A Delsarte–Yudin test of the axes through a cyclic code of length 33 and dimension 10 over GF(2) as a ground state of 1/r² on ℝP³²

N = 1024 undirected axes in ℝ³³ act as classical particles. Two at an angle θ have the distance r = sin θ. The energy E sums 1/r² over all 523776 pairs, and E₀ is its minimum. The candidate is the axes through the sequences of length 33 over GF(2) that obey the linear recurrence with characteristic polynomial z¹⁰ + z⁷ + z⁵ + z³ + 1, with each symbol replaced by ±1 and the whole vector normalized.

Bounds are rounded outwards (lower ones down, upper ones up). Unlike other decimals, differences from a bound (also as percentages) use its printed value.

Words that differ in w places have the inner product 1 − (2/33)w. The code is linear, and listing it gives each word's partners as 165 at w = 12, 165 at w = 14, 165 at w = 16, 330 at w = 18, 165 at w = 20, 33 at w = 22. For axes these inner products are squared.

With t = cos²θ, a pair has f(t) = 1/(1 − t). The zonal polynomials of ℝP³² are P₁ = (33t − 1)/32, P₂ = (1295t² − 210t + 3)/1088, P₃ = (19721t³ − 7215t² + 555t − 5)/13056, … Decimals are calculated from unrounded values, and then rounded.
t | partners n | f | P₁ | P₂ | P₃
1/1089 | 165 | 1089/1088 | −1/33 | 3061/1185921 | −0.00034440
1/121 | 330 | 121/120 | −1/44 | 619/497794 | −6.8542×10⁻⁵
25/1089 | 165 | 1089/1064 | −1/132 | −0.0010464 | 0.00031995
49/1089 | 165 | 1089/1040 | 1/66 | −0.0035176 | 0.00054853
9/121 | 165 | 121/112 | 1/22 | −1248/248897 | 0.00034313
1/9 | 33 | 9/8 | 1/12 | −11/2754 | −61/148716
So E/N = ½ Σ n f = 527.46825. The candidate's structure factors S_k = 1 + Σ n P_k are S₁ = 0, S₂ = 75776/610929, S₃ = 1.1069, so it's a 1-design. Any configuration's S_k are sums of squares, and for h = Σ c_k P_k,
2E/N = 1024c₀ − h(1) + Σ n (f − h) + Σ_(k≥1) c_k S_k.
A bound needs h ≤ f and c₁, c₂, … ≥ 0.

In an ideal 2-design, the 1023 partners would have Σt = 991/33, Σt² = 639/385. Radau quadrature puts them at 0 and the root of 34685t − 1917, that is at 0, 0.0553, with weights 479.65, 543.35. Let h touch f nearby. The divided differences of f at 0, 1/15, 1/15 are
order 0: 1, 15/14, 15/14
order 1: 15/14, 225/196
order 2: 225/196
Newton's products expand as
t = 1/33 + (32/33) P₁
t(t − 1/15) = 2/3465 + (1696/18315) P₁ + (1088/1295) P₂
So h = 3898/3773 + (22840/19943) P₁ + (12240/12691) P₂. The slack f − h = (225/196)t(t − 1/15)²/(1 − t) is nonnegative on [0, 1). Hence E₀/N ≥ (1024c₀ − h(1))/2 = (1024 × 3898/3773 − 22/7)/2, and
527.3912 ≤ E₀/N ≤ 527.4683.

These bounds differ by 0.0771, which is 7.1% of the 1.08 saved over random positions. Of the slack, 0.5% comes from t = 1/1089, 7.0% from t = 1/121, 5.5% from t = 25/1089, 2.7% from t = 49/1089, 0.6% from t = 9/121, 6.1% from t = 1/9 and 77.6% from S₂.

Lower degrees give 526.96 (degree 1, contacts at 0.029).